Envelope bounds from Coulomb and oscillator tangents

(a) A particle in three dimensions has H = −∇² + V with V = r/2 + 8√(r² + 1) (ħ²/2m = 1). E(n, ℓ) is the level with n radial nodes and angular momentum ℓ. Enclose E(0, 1), E(1, 2) and E(2, 1).
(b) As in (a), with V = r/2 + 8√(r² + 4).
(c) As in (a), with V = r/2 + 8√(r² + 16).

Bounds are rounded outwards (lower ones down, upper ones up). Percentage gaps come from the rounded numbers as printed.

(a) Here V′ = 1/2 + 8r/√(r² + 1), and
  (r²V′)′ = r + 8r²(2r² + 3)/(r² + 1)^(3/2) ≥ 0
  (V′/r)′ = −1/(2r²) − 8r/(r² + 1)^(3/2) ≤ 0
So V is convex in −1/r and concave in r². It lies above each tangent A − Z/r, with levels A − Z²/(2n + 2ℓ + 2)², and below each tangent B + ω²r², with levels B + ω(4n + 2ℓ + 3).

E(0, 1). The best Coulomb contact solves r³V′ = 8, near r = 1.08. At r = 9/8, Z = r²V′ = 81/128 + 729√145/1160 and A = V + rV′ = 9/8 + 226√145/145, so E ≥ 9/8 + 226√145/145 − (81/512 + 729√145/4640)² > 15.69. For the oscillator r³V′ = 25/2 near 1.23. At r = 4/3, ω² = V′/(2r) = 207/80 and B = V − rV′/2 = 47/5, so E ≤ 47/5 + 5√(207/80) = 47/5 + 3√115/4 < 17.45.

E(1, 2). The best Coulomb contact solves r³V′ = 32, near r = 1.63. At r = 5/3, Z = r²V′ = 25/18 + 500√34/153 and A = V + rV′ = 5/3 + 236√34/51, so E ≥ 5/3 + 236√34/51 − (25/144 + 125√34/306)² > 22.11. For the oscillator r³V′ = 121/2 near 1.99. At r = 2, ω² = V′/(2r) = 1/8 + 4√5/5 and B = V − rV′/2 = 1/2 + 24√5/5, so E ≤ 1/2 + 24√5/5 + 11√(1/8 + 4√5/5) < 26.46.

E(2, 1). The best Coulomb contact solves r³V′ = 32, near r = 1.63. At r = 3/2, Z = r²V′ = 9/8 + 54√13/13 and A = V + rV′ = 3/2 + 88√13/13, so E ≥ 3/2 + 88√13/13 − (9/64 + 27√13/52)² > 21.85. For the oscillator r³V′ = 169/2 near 2.21. At r = 2, ω² = V′/(2r) = 1/8 + 4√5/5 and B = V − rV′/2 = 1/2 + 24√5/5, so E ≤ 1/2 + 24√5/5 + 13√(1/8 + 4√5/5) < 29.22.

The bounds, and their gap as a share of the state's kinetic energy, are
level | lower | upper | numerical (uncertified) | kinetic energy (uncertified) | gap
E(0, 1) | 15.69 | 17.45 | 17.177 | 3.97 | 44%
E(1, 2) | 22.11 | 26.46 | 25.719 | 7.24 | 60%
E(2, 1) | 21.85 | 29.22 | 28.094 | 8.08 | 91%

(b) Here V′ = 1/2 + 8r/√(r² + 4), and
  (r²V′)′ = r + 16r²(r² + 6)/(r² + 4)^(3/2) ≥ 0
  (V′/r)′ = −1/(2r²) − 8r/(r² + 4)^(3/2) ≤ 0
So V is convex in −1/r and concave in r².

E(0, 1). The best Coulomb contact solves r³V′ = 8, near r = 1.20. At r = 5/4, Z = r²V′ = 25/32 + 125√89/178 and A = V + rV′ = 5/4 + 228√89/89, so E ≥ 5/4 + 228√89/89 − (25/128 + 125√89/712)² > 21.98. For the oscillator r³V′ = 25/2 near 1.36. At r = 4/3, ω² = V′/(2r) = 3/16 + 6√13/13 and B = V − rV′/2 = 1/3 + 176√13/39, so E ≤ 1/3 + 176√13/39 + 5√(3/16 + 6√13/13) < 23.41.

E(1, 2). The best Coulomb contact solves r³V′ = 32, near r = 1.77. At r = 5/3, Z = r²V′ = 25/18 + 1000√61/549 and A = V + rV′ = 5/3 + 688√61/183, so E ≥ 5/3 + 688√61/183 − (25/144 + 125√61/549)² > 27.21. For the oscillator r³V′ = 121/2 near 2.12. At r = 2, ω² = V′/(2r) = 1/8 + √2 and B = V − rV′/2 = 1/2 + 12√2, so E ≤ 1/2 + 12√2 + 11√(1/8 + √2) < 31.12.

E(2, 1). The best Coulomb contact solves r³V′ = 32, near r = 1.77. At r = 5/3, Z = r²V′ = 25/18 + 1000√61/549 and A = V + rV′ = 5/3 + 688√61/183, so E ≥ 5/3 + 688√61/183 − (25/144 + 125√61/549)² > 27.21. For the oscillator r³V′ = 169/2 near 2.34. At r = 5/2, ω² = V′/(2r) = 1/10 + 8√41/41 and B = V − rV′/2 = 5/8 + 114√41/41, so E ≤ 5/8 + 114√41/41 + 13√(1/10 + 8√41/41) < 33.54.

The bounds, and their gap as a share of the state's kinetic energy, are
level | lower | upper | numerical (uncertified) | kinetic energy (uncertified) | gap
E(0, 1) | 21.98 | 23.41 | 23.281 | 3.30 | 43%
E(1, 2) | 27.21 | 31.12 | 30.682 | 6.43 | 61%
E(2, 1) | 27.21 | 33.54 | 32.872 | 7.30 | 87%

(c) Here V′ = 1/2 + 8r/√(r² + 16), and
  (r²V′)′ = r + 16r²(r² + 24)/(r² + 16)^(3/2) ≥ 0
  (V′/r)′ = −1/(2r²) − 8r/(r² + 16)^(3/2) ≤ 0
So V is convex in −1/r and concave in r².

E(0, 1). The best Coulomb contact solves r³V′ = 8, near r = 1.37. At r = 4/3, Z = r²V′ = 8/9 + 64√10/45 and A = V + rV′ = 4/3 + 176√10/15, so E ≥ 4/3 + 176√10/15 − (2/9 + 16√10/45)² > 36.62. For the oscillator r³V′ = 25/2 near 1.55. At r = 3/2, ω² = V′/(2r) = 1/6 + 8√73/73 and B = V − rV′/2 = 3/8 + 274√73/73, so E ≤ 3/8 + 274√73/73 + 5√(1/6 + 8√73/73) < 37.70.

E(1, 2). The best Coulomb contact solves r³V′ = 32, near r = 1.99. At r = 2, Z = r²V′ = 2 + 32√5/5 and A = V + rV′ = 2 + 96√5/5, so E ≥ 2 + 96√5/5 − (1/4 + 4√5/5)² > 40.77. For the oscillator r³V′ = 121/2 near 2.37. At r = 5/2, ω² = V′/(2r) = 1/10 + 8√89/89 and B = V − rV′/2 = 5/8 + 306√89/89, so E ≤ 5/8 + 306√89/89 + 11√(1/10 + 8√89/89) < 43.78.

E(2, 1). The best Coulomb contact solves r³V′ = 32, near r = 1.99. At r = 2, Z = r²V′ = 2 + 32√5/5 and A = V + rV′ = 2 + 96√5/5, so E ≥ 2 + 96√5/5 − (1/4 + 4√5/5)² > 40.77. For the oscillator r³V′ = 169/2 near 2.59. At r = 5/2, ω² = V′/(2r) = 1/10 + 8√89/89 and B = V − rV′/2 = 5/8 + 306√89/89, so E ≤ 5/8 + 306√89/89 + 13√(1/10 + 8√89/89) < 45.72.

The bounds, and their gap as a share of the state's kinetic energy, are
level | lower | upper | numerical (uncertified) | kinetic energy (uncertified) | gap
E(0, 1) | 36.62 | 37.70 | 37.628 | 2.58 | 42%
E(1, 2) | 40.77 | 43.78 | 43.558 | 5.27 | 57%
E(2, 1) | 40.77 | 45.72 | 45.396 | 6.08 | 81%